Quantum Max Cut on a graph with 8 vertices and 13 edges, with weights

On 8 qubits, hᵢⱼ = (1 − SWAPᵢⱼ)/2 projects on a singlet. Bound the top eigenvalue λ of Σ w hᵢⱼ over the 13 edges:
w = 3 on 1–6, 1–8, 2–3, 6–7, 7–8
w = 2 on 1–2, 2–7, 6–8
w = 1 on 3–4, 3–5, 4–5, 4–8, 5–6

Bounds are rounded outwards (lower ones down, upper ones up). Percentages come from the printed bounds, and the share of λ that the matching achieves is rounded down.

Any state's score bounds λ from below. A maximum cut, {1,3,5,7} | {2,4,6,8}, misses 3–5, 4–8, 6–8, and scores 22/2 as a product state. Singlets on the matching 1–8, 2–3, 4–5, 6–7 leave 1/4 on the other edges, and score 10 + 16/4 = 14.

From above, a star of d edges has Σh ≤ (d+1)/2, so the positive parts of 2⟨h⟩ − 1 form a fractional matching. Its dual, yᵢ + yⱼ ≥ w with y = 3 on {3}, 2 on {1,7} and 1 on {5,6,8} (0 elsewhere), gives λ ≤ (26 + 10)/2 = 18.

Squares of Hermitian operators are nonnegative, and expand by h² = h and {hᵢⱼ, hᵢₖ} = (hᵢⱼ + hᵢₖ − hⱼₖ)/2. Images are under the 4 symmetries generated by (4 5)(6 8) and (1 7).
  (7 − 2h₁₂ − 4(h₁₆ + h₁₈))² = 49 − 16h₁₂ − 28(h₁₆ + h₁₈) − 4(h₂₆ + h₂₈) − 8h₆₈, weight 6, 2 images
  (9 − 3(h₁₂ + h₂₇) − 7h₂₃)² = 81 − 30(h₁₂ + h₂₇) − 56h₂₃ − 10.5(h₁₃ + h₃₇) − 4.5h₁₇, weight 13
  (9 − 5(h₁₆ + h₆₇) − 3h₅₆)² = 81 − 45(h₁₆ + h₆₇) − 30h₅₆ − 7.5(h₁₅ + h₅₇) − 12.5h₁₇, weight 8, 2 images
  (3 − 2(h₁₆ + h₁₈ + h₆₈))² = 9 − 6(h₁₆ + h₁₈ + h₆₈), weight 33, 2 images
  (3 − 2(h₃₄ + h₃₅ + h₄₅))² = 9 − 6(h₃₄ + h₃₅ + h₄₅), weight 40
The weighted sum is ≥ 0, with constant 2×6×49 + 13×81 + 2×8×81 + 2×33×9 + 40×9 = 3891. Dropping non-edges, each coefficient of −h should reach 242w:
  1–2, 2–7: 6×16 + 13×30 = 486
  1–6, 1–8, 6–7, 7–8: 6×28 + 8×45 + 33×6 = 726
  2–3: 13×56 = 728
  3–4, 3–5: 40×6 = 240, short by 2 each
  4–5: 40×6 = 240, short by 2
  4–8, 5–6: 8×30 = 240, short by 2 each
  6–8: 2×6×8 + 2×33×6 = 492
Since h ≤ 1, λ ≤ (3891 + 10)/242 < 16.1199.

Diagonalization certifies 15.43171 ≤ λ ≤ 15.43172. Measured from the lower end, the stars are 17% off and these squares 4.5%. At level k of a hierarchy, a semidefinite program finds the best sum of squares of degree-k polynomials in Paulis or swaps:
  Pauli level 1 (14 moments): λ ≤ 20.3309, 32% off
  swap level 1 (89 moments): λ ≤ 15.4472, 0.10% off
  Pauli level 2 (89 moments): λ ≤ 15.4338, 0.014% off
  swap level 1 plus products of two edges (194 moments, 0.2 s): λ ≤ 15.43172, <0.001% off

Uncertified ⟨h⟩ at swap level 1 (in brackets, the top eigenstate), for one edge of each symmetry class: 0.45 (0.44) on 1–2, 0.72 (0.73) on 1–6, 0.93 (0.93) on 2–3, 0.27 (0.25) on 3–4, 0.97 (0.99) on 4–5, 0.33 (0.31) on 4–8, 0.02 (0.01) on 6–8. The relaxation puts 4.002 on the 10 pairs within {1,2,6,7,8}, where a total spin ≥ 1/2 allows (5 − 1)(5 + 3)/8 = 4. That constraint alone gives 15.4470, closing 1% of the gap.

Total spin 4 scores 0. For each lower total spin S, the top eigenvalue, and its bound from swap level 1 with ⟨hS²⟩ = S(S+1)⟨h⟩ imposed:
  S = 3, irrep [7,1], dimension 8 − 1 = 7: x/2 ≈ 7.131, where x⁴ − 29x³ + 269x² − 906x + 960 = 0; bound 7.131
  S = 2, irrep [6,2], dimension 28 − 8 = 20: 11.705; bound 11.839
  S = 1, irrep [5,3], dimension 56 − 28 = 28: 14.571; bound 14.656
  S = 0, irrep [4,4], dimension 70 − 56 = 14: x/2 ≈ 15.432, where x⁴ − 87x³ + 2762x² − 37917x + 189661 = 0; bound 15.440
Only S = 0 has a bound reaching λ.

By the printed squares alone, the matching achieves 14/16.1199 ≥ 86.8% of λ.